Making a bootstrap see the offset charge of a loop of three Josephson junctions

Superconducting islands 1 and 2 and the ground, 0, are joined by the junctions 1–0, 1–2 (flux phase π) and 2–0 (area 0.5). A junction of the default area, 1, has capacitance C and Josephson energy 2, in units of e²/2C. A further capacitance C joins 1–2. H = 4(n − g)ᵀc⁻¹(n − g) + V, where c is the capacitance matrix in units of C, nⱼ = −i ∂/∂φⱼ counts Cooper pairs, with no cut-off, the offset charges are g = (0.3, 0), and
  V = −2 cos φ₁ − cos φ₂ + 2 cos(φ₁ − φ₂).
Bound the ground energy E₀.

Bounds, including those on the charging energy, ε and the shift, are rounded outwards (lower ones down, upper ones up). Gaps and percentages come from the printed numbers.

Here c = [3, −2; −2, 2.5], so the charging energy at g = 0 is (20n₁² + 32n₁n₂ + 24n₂²)/7. With the offsets it is (100n₁² + 160n₁n₂ + 120n₂² − 60n₁ − 48n₂ + 9)/35. With uⱼ = exp(iφⱼ), n − g has the same commutators as n, so squares alone can't prove more than the ground energy at g = 0. But charges are integers, which makes each of these products P nonnegative:
  n₁(n₁ − 1), n₂(n₂ − 1), (n₁ + n₂)(n₁ + n₂ − 1), (n₁ − n₂)(n₁ − n₂ − 1)

Subtracting
  (n₁ + n₂)(n₁ + n₂ − 1)
leaves the charging energy (65n₁² + 90n₁n₂ + 85n₂² − 25n₁ − 13n₂ + 9)/35, which is at least 0.186 for all real n. Its offset can only raise the energy, so E₀ ≥ 0.186 + min ε, where ε is the local energy of any exp F under (13n₁² + 18n₁n₂ + 17n₂²)/7 + V. Take
  F = 0.55 cos φ₁ + 0.17 cos φ₂ − 0.57 cos(φ₁ − φ₂)
  ∂₁F = −0.55 sin φ₁ + 0.57 sin(φ₁ − φ₂)
  ∂₂F = −0.17 sin φ₂ − 0.57 sin(φ₁ − φ₂)
  ε = (−83226 − 121496 cos φ₁ − 57120 cos φ₂ + 39325 cos 2φ₁ + 16830 cos(φ₁ + φ₂) + 126370 cos(φ₁ − φ₂) + 4913 cos 2φ₂ − 25080 cos(2φ₁ − φ₂) − 15504 cos(φ₁ − 2φ₂) + 38988 cos(2φ₁ − 2φ₂))/140000
A sum of squares proves ε ≥ −1.58, so E₀ ≥ −1.394. With more harmonics,
  F = 0.67 cos φ₁ + 0.17 cos φ₂ − 0.03 cos 2φ₁ − 0.71 cos(φ₁ − φ₂) + 0.01 cos(2φ₁ − φ₂) − 0.03 cos(2φ₁ − 2φ₂)
  ε = (−124695 − 73764 cos φ₁ − 43748 cos φ₂ + 27191 cos 2φ₁ + 17094 cos(φ₁ + φ₂) + 76596 cos(φ₁ − φ₂) + 4625 cos 2φ₂ − 10452 cos 3φ₁ − 1836 cos(2φ₁ + φ₂) − 27988 cos(2φ₁ − φ₂) − 16096 cos(φ₁ − 2φ₂) + 468 cos 4φ₁ + 5686 cos(3φ₁ − φ₂) + 31658 cos(2φ₁ − 2φ₂) − 204 cos(4φ₁ − φ₂) − 5488 cos(3φ₁ − 2φ₂) − 1632 cos(2φ₁ − 3φ₂) + 321 cos(4φ₁ − 2φ₂) + 10224 cos(3φ₁ − 3φ₂) − 192 cos(4φ₁ − 3φ₂) + 432 cos(4φ₁ − 4φ₂))/140000
Now ε ≥ −1.43, so E₀ ≥ −1.244. On the charge states (−1, 1), (0, 0), (1, −1), (1, 0), (2, −1),
  H = [81/35, 1, 0, 0, 0; 1, 9/35, 1, −1, 0; 0, 1, 57/35, −0.5, −1; 0, −1, −0.5, 1.4, 1; 0, 0, −1, 1, 137/35],
and the vector (−0.31, 1, −0.38, 0.43, −0.17) gives E₀ ≤ −0.87.

Level L imposes ⟨O†O⟩ ≥ 0 on products of up to L of V's exponentials, or up to L − 1 and one charge, and ⟨O†PO⟩ ≥ 0 on products of up to L − 1. The duals are checked exactly. The gap is the distance to the best upper bound, relative to the shift E₀(g) − E₀(0) ≈ 0.150.

L | free moments | lower bound without P | with P | gap | seconds
1 | 20 | −1.48 | −1.41 | 2.6 | 0.03
2 | 98 | −1.1885 | −1.0434 | 0.18 | 0.4
3 | 248 | −1.1682 | −1.0188 | 0.018 | 11

A trial state with all |nⱼ| ≤ 15 gives E₀ ≤ −1.0161. At g = 0, the last bound without P and a similar trial state put E₀(0) in [−1.1682, −1.1662], so the shift lies in [0.1474, 0.1521]. At level 2 the heaviest term with P is about 1.2 O†PO, with P = (n₁ + n₂)(n₁ + n₂ − 1) and O ≈ 1 − 0.1u₁ − 0.2u₁⁻¹ − 0.2u₁u₂⁻¹, rounded to tenths and without any smaller terms.

kept at level 2 (selected cases) | lower bound | part of the full gain
no P | −1.1885 | 0%
only ⟨P⟩ ≥ 0 | −1.1282 | 41.6%
only single islands' P | −1.1642 | 16.7%
only P = n₁(n₁ − 1) | −1.1643 | 16.7%
only P = n₂(n₂ − 1) | −1.1885 | 0%
only P = (n₁ + n₂)(n₁ + n₂ − 1) | −1.0434 | 100%
everything | −1.0434 | 100%

The last optimum without P has ⟨n⟩ = g, and its least ⟨P⟩ is ⟨(n₁ + n₂)(n₁ + n₂ − 1)⟩ = −0.12, which no integer charge allows.

As the first offset varies:

g₁ | E₀, from level 2 and a trial state
0 | [−1.189, −1.166]
0.1 | [−1.173, −1.147]
0.2 | [−1.123, −1.094]
0.4 | [−0.963, −0.937]